Ground state of 12 particles with the Coulomb repulsion 1/r in a 2D harmonic trap

12 identical classical particles move in 2 dimensions, each with the energy U = ρ²/2 at distance ρ from the centre. Each of the 66 pairs adds v = 1/r, with r the straight-line distance. Enclose the lowest energy E₀ over all configurations.

Bounds, including the cost of any other n, are rounded outwards (lower ones down, upper ones up). Gaps come from the printed bounds.

The tangent in r² at r = 2.29 gives v ≥ 0.65502 − 0.041636r² (rounded outwards). As Σ_pairs r² ≤ 12 Σρ², each particle is left with U − 0.499632ρ² ≥ 0, and E₀ ≥ 43.23. A regular 12-gon at ρ = 1.71 has the distances 0.885, 1.71, 2.418, 2.962, 3.303, 3.42. Unrounded, they give v = 1.1297, 0.58480, 0.41351, 0.33763, 0.30271, 0.29240, with U = 1.46205, so E₀ ≤ 52.52.

The best of 600 numerical descents (3 mirror lines), with its particles grouped by ρ, and with distances and energies from the unrounded positions:
particles | ρ | azimuths φ (°) | nearest r | ΣU | Σv within
3 | 0.705 | 60 180 300 | 1.221 | 0.74504 | 2.45763
9 | 1.75 to 1.94 | 0 39 81 120 159 201 240 279 321 | 1.253 | 15.88755 | 15.91260
Pairs between rows add 14.89495. The total, verified and rounded up, gives E₀ ≤ 49.8978.

Let K(x, x′) = Σ_m K_m(ρ, ρ′) cos m(φ − φ′). If each K_m is a positive semidefinite form in a few functions of ρ, then Σ_ij K, with i = j included, is a sum of squares. Subtracting it and sharing the one-body terms among the pairs gives E₀ ≥ 66 min [v − 2K(x, x′) + W(x) + W(x′)] with W = [U − K(x, x)]/11. With functions adapted to the trial configuration above, a semidefinite program picks K at sampled positions, and the minimum is then bounded rigorously on small cells, and far out by the growth of U. Its dual, the relaxed optimum, is a pair distribution that no configuration need have. The table gives its (uncertified) particle count and mean ρ in zones cut midway between the rows above. Gaps are relative to 12a|v′(a)| = 9.60, with a = 1.25 the median nearest distance.
functions for m = 0, 1, … | relaxed optimum | lower bound | gap | seconds
3 1 1 1 | 8.59 at 1.14, 3.41 at 2.16 | 46.77 | 33% | 7.4
4 2 2 1 1 | 3.06 at 0.76, 8.94 at 1.83 | 48.993 | 9.4% | 7.7
5 3 3 2 2 1 1 1 | 3.32 at 0.77, 8.68 at 1.89 | 49.775 | 1.3% | 6.8
6 5 4 4 3 3 2 2 2 1 1 1 | 3.38 at 0.76, 8.62 at 1.9 | 49.8802 | 0.18% | 8.3
8 7 6 6 5 5 4 4 3 3 3 2 2 2 1 1 | 3.29 at 0.75, 8.71 at 1.9 | 49.8882 | 0.10% | 10

A harmonic costs nothing on a thin ring where its own sum vanishes. On the trial's largest row, the unrounded angles give Σ_ij cos m(φ − φ′) = 0, 0, 0.04, 0, 0, 0.15, 0, 0, 80.3, 0, 0, 0.67, 0, 0 for m = 1 to 14. Of the best kernel's gap of 0.0096 (with shares from unrounded values), 40% is the trial's Σ_ij K, led by m = 0 (32%) and m = 9 (3%). Passing from sampled positions to whole cells loses 27%, and the rest is pairs above the minimum.

The number n of particles with ρ < 1.25 is 3 in the trial and 3.29 in the best kernel's relaxed optimum. Once n is fixed, pairs with two, one or no particles there can have separate minima. For n = 3 a new kernel gives 3 × 0.7393253 + 27 × 0.754285 + 36 × 0.7586457 ≥ 49.8949. One more kernel is made for n = 0 to 2 together and one for n = 4 to 12 together (32 s in all), and each n takes the best bound from any kernel, the earlier ones included:
n | E, at least
0 | 50.1583
1 | 50.1010
2 | 50.0054
3 | 49.8949
4 | 49.9185
5 | 50.0068
6 to 12 | 50.0995
Every ground state thus has n = 3, and any other n costs at least 0.02 more. In all, 49.8949 ≤ E₀ ≤ 49.8978, a gap of 0.030% against the tangent's 69%.